Two-sided Dirac bounds for a muon bound to a Gaussian Ni nucleus

In the continuum in three dimensions (ħ = c = 1, unit mass), the radial Dirac equations are G′ + κG/r = (1 + E − V)F and F′ − κF/r = (1 − E + V)G, with V = −0.204 erf(0.61r)/r. This models a fixed nucleus with Z = 28, with rounded parameters and no other forces, and mc² is taken as 105.7 MeV. Bound the lowest level above −1 for κ = −1 (1s1/2), κ = −2 (2p3/2) and κ = 1 (2p1/2). Errors are relative to the binding energy 1 − E.

Bounds are rounded outwards (lower ones down, upper ones up). Errors come from the printed numbers.

Eliminating F shows that Q = ∫[(G′ + κG/r)²/(1 + E − V) + (1 − E + V)G²] dr vanishes on an eigenfunction. Its denominator is positive for E > −1, as V ≤ 0. Completing the square with any guess y(r) for −F/G gives Q ≥ ∫(1 + y²)(L − E)G² dr, where L = V + (1 − y² + y′ − 2κy/r)/(1 + y²). So E ≥ inf L. Since Q falls as E rises, any G with Q < 0 at a trial energy under 1 puts a level below it (Talman's minimax). Averages are taken in G². From a simple start, and with coefficients from convex optimization, each step adds the term that does best and can be rounded and proved in interval arithmetic, with near ties going to the shorter formula. A few of the others, picked by rank, are compared with it, using unrounded and uncertified optima. The tables give L at a few radii, the lower bound's error, and the time to round and prove it. Errors are measured from the middle of a validated node count's interval.

Take κ = −1 (1s1/2). As V ≥ −0.204/r, E ≥ √(1 − 0.204²) ≥ 0.9789 (13%).
1. With y = 0.103, L = V + (0.989391 + 0.206/r)/1.010609 ≥ 0.9789, tightest at r ≈ 4.7.
2. Adding r/√(4 + r²) removes 88% of the error. That gain would be 69% as large with e^(−0.5r) and 4.3% with r/(4 + r²). The constant drops out. With y = 0.0961r/√(4 + r²), y′ + 2y/r = 0.1922(6 + r²)/(4 + r²)^(3/2) and L ≥ 0.98102, tightest at r ≈ 2.7 and 9.5.
A node count gives 0.9813053 < E < 0.9813054.
step | L(1) | L(3.7) | L(7.3) | L(13) | L(20) | error | time
1 | 1.0581 | 0.9790 | 0.9790 | 0.9790 | 0.9790 | 13% | 10 ms
2 | 0.99164 | 0.98125 | 0.98108 | 0.98108 | 0.98120 | 1.5% | 50 ms
G = r e^(−0.18r) has ⟨V⟩ ≈ −0.0346064 and ⟨0.18²/(1.98147 − V)⟩ ≈ 0.0160729, whose sum is below −0.01853, so E ≤ 0.98147 (0.88%). G = r e^(−0.186√(r² + 2.25)) has ⟨V⟩ ≈ −0.03451497 and ⟨(0.186r/√(2.25 + r²))²/(1.981319 − V)⟩ ≈ 0.01583370, whose sum is below −0.018681, so E ≤ 0.981319 (0.073%). The Schrödinger equation gives about 0.9813993, rest mass included, which these bounds exclude even without the node count.

Take κ = −2 (2p3/2). As V ≥ −0.204/r, E ≥ √(1 − (0.204/2)²) ≥ 0.9947843 (0.056%).
1. With y = 0.051134, y′ + 4y/r = 0.204536/r and L ≥ 0.9947842, tightest at r = ∞.
A node count gives 0.994787194 < E < 0.994787195.
step | L(6) | L(14) | L(23) | L(35) | L(60) | error | time
1 | 0.9947847 | 0.9947845 | 0.9947844 | 0.9947843 | 0.9947843 | 0.057% | 8 ms
G = r² e^(−0.1r) has ⟨V⟩ ≈ −0.010197489 and ⟨0.1²/(1.9947902 − V)⟩ ≈ 0.004987604, whose sum is below −0.0052098, so E ≤ 0.9947902 (0.058%). G = r^1.99 e^(−0.102r) has ⟨V⟩ ≈ −0.0104533849 and ⟨(0.01/r + 0.102)²/(1.9947873 − V)⟩ ≈ 0.0052406806, whose sum is below −0.0052127, so E ≤ 0.9947873 (0.0020%).

Take κ = 1 (2p1/2).
1. With y = −1.405/r + 0.049, y′ − 2y/r = 4.215/r² − 0.098/r and L ≥ 0.99453, tightest at r ≈ 20.
2. Adding 1/(1 + r) removes 97% of the error. That gain would be 99% as large with r/(2 + r). With y = −1.25/r + 0.051397 − 0.2498/(1 + r), y′ − 2y/r = 3.75/r² − 0.102794/r + 0.2498(2 + 3r)/(r(1 + r)²) and L ≥ 0.9947305, tightest at r ≈ 16 and ∞.
3. Adding r/√(4 + r²) removes 44% of the error. That gain would be 53% as large with e^(−0.5r). With y = −1.405/r + 0.1175 − 0.09416/(1 + r) − 0.066115r/√(4 + r²), y′ − 2y/r = 4.215/r² − 0.235/r + 0.09416(2 + 3r)/(r(1 + r)²) + 0.13223(2 + r²)/(4 + r²)^(3/2) and L ≥ 0.9947328, tightest at r ≈ 4.1, 17 and ∞.
A node count gives 0.994735735 < E < 0.994735736.
step | L(6) | L(13) | L(22) | L(35) | L(60) | error | time
1 | 0.99711 | 0.99469 | 0.99454 | 0.99466 | 0.99483 | 3.9% | 80 ms
2 | 0.9947542 | 0.9947311 | 0.9947310 | 0.9947320 | 0.9947322 | 0.099% | 0.2 s
3 | 0.9947406 | 0.9947331 | 0.9947330 | 0.9947332 | 0.9947332 | 0.056% | 0.3 s
G = r² e^(−0.1r) has ⟨V⟩ ≈ −0.010197489 and ⟨(3/r − 0.1)²/(1.9947434 − V)⟩ ≈ 0.004940850, whose sum is below −0.0052566, so E ≤ 0.9947434 (0.15%). G = r^1.98 e^(−0.103r) has ⟨V⟩ ≈ −0.0106089330 and ⟨(2.98/r − 0.103)²/(1.99473587 − V)⟩ ≈ 0.0053448023, whose sum is below −0.00526413, so E ≤ 0.99473587 (0.0026%).

Without the node counts, the best bounds above put E(−2) − E(−1) between 1.423 and 1.456 MeV, and E(1) − E(−2) between −0.00577 and −0.00511 MeV, which fixes the sign of this spin–orbit splitting.